A particle in a convex hexagon

The vertices are A(0, 0), B(3, 0), C(5, 1), D(5, 3), E(2, 2) and F(0, 1). Bound the lowest eigenvalue λ of the continuum −∇² with hard walls.

Bounds are rounded outwards (lower ones down, upper ones up), and mean energies are rounded up. Gaps and errors come from the printed bounds.

Each side has a linear function d that vanishes on it, and a point's distance from it is d/|∇d|.

side | function | length | value at (3, 1) | length/distance
AB | d₁ = y | 3 | 1 | 3
BC | d₂ = 2y + 3 − x | √5 | 2 | 5/2
CD | d₃ = 5 − x | 2 | 2 | 1
DE | d₄ = x + 4 − 3y | √10 | 4 | 5/2
EF | d₅ = x + 2 − 2y | √5 | 3 | 5/3
FA | d₆ = x | 1 | 3 | 1/3

The area is S = 9.5, the perimeter P = 13.634, and the last column adds up to Q = 11.000. As d₁ + d₂ + d₄ = 7, the inradius is R ≤ 7/(1 + √5 + √10) ≤ 1.095. With j = 2.4048255… the first zero of J₀, the classical inequalities for convex regions give:

name | inequality | bound
Hersch | λ ≥ (π/2R)² | 2.057
Makai | λ ≥ (πP/4S)² | 1.270
Faber–Krahn | λ ≥ πj²/S | 1.912
Pólya–Szegő | λ ≤ j²Q/2S | 3.349
Pólya | λ ≤ (πP/2S)² | 5.083

Next, |∇ψ|² = (2/3)(∂yψ)² + (1/4)(∂xψ − ∂yψ)² + (1/12)(3∂xψ + ∂yψ)². The longest chords in these directions are (7/3)×(0, 1) (between B and (3, 7/3)), (5/3)×(1, −1) (between E and (11/3, 1/3)) and (5/3)×(3, 1) (between F and (5, 8/3)). On a chord t×v, the squared derivative along v costs at least π²/t², so λ ≥ π²(6/49 + 9/100 + 3/100) ≥ 2.392.

Barta's bound is the infimum of −∇²φ/φ for a positive φ. With φ = d₁^0.5 d₂^0.5 d₃^0.8 d₄^0.9 d₅^0.1 d₆^0.9 that ratio is

0.25/d₁² + 1.25/d₂² + 0.16/d₃² + 0.9/d₄² + 0.45/d₅² + 0.09/d₆² − 1/(d₁d₂) + 2.7/(d₁d₄) + 0.2/(d₁d₅) − 0.8/(d₂d₃) + 6.3/(d₂d₄) + 0.5/(d₂d₅) + 0.9/(d₂d₆) + 1.44/(d₃d₄) + 0.16/(d₃d₅) + 1.44/(d₃d₆) − 1.26/(d₄d₅) − 1.62/(d₄d₆) − 0.18/(d₅d₆).

Exact Bernstein coefficients on 23 triangles show it to be at least 1.92. At (2.9, 1.2), where d = (1.2, 2.5, 2.1, 3.3, 2.5, 2.9), it is 1.934. This bound is below Hersch's.

Crouzeix–Raviart elements prove λ₂ ≥ 4.50, so Temple's bound is mean − variance/(4.50 − mean). The trial states are d₁d₂d₃d₄d₅d₆ times a polynomial. The mean energy and variance below belong to the polynomial that is best for Temple, and Rayleigh's upper bound has its own.

degree | terms | mean | variance | Temple | Rayleigh | gap/Rayleigh | time
0 | 1 | 3.111 | 8.04 | no bound | 3.111 | – | 10 ms
1 | 3 | 3.156 | 7.59 | no bound | 3.106 | – | 20 ms
2 | 6 | 3.056 | 6.27 | no bound | 2.924 | – | 10 ms
4 | 15 | 3.270 | 3.824 | 0.161 | 2.878 | 94% | 30 ms
6 | 28 | 3.4285 | 2.526 | 1.071 | 2.859 | 63% | 40 ms
8 | 45 | 3.548 | 1.792 | 1.665 | 2.8500 | 42% | 70 ms

Lehmann–Goerisch with 676 quintic finite-element functions gives 2.841293 ≤ λ ≤ 2.841296. Measured from the latter, Temple's error at degree 8 is about 140 times Rayleigh's. At E, with 171.9°, ψ grows as r^1.05, but these polynomials as r².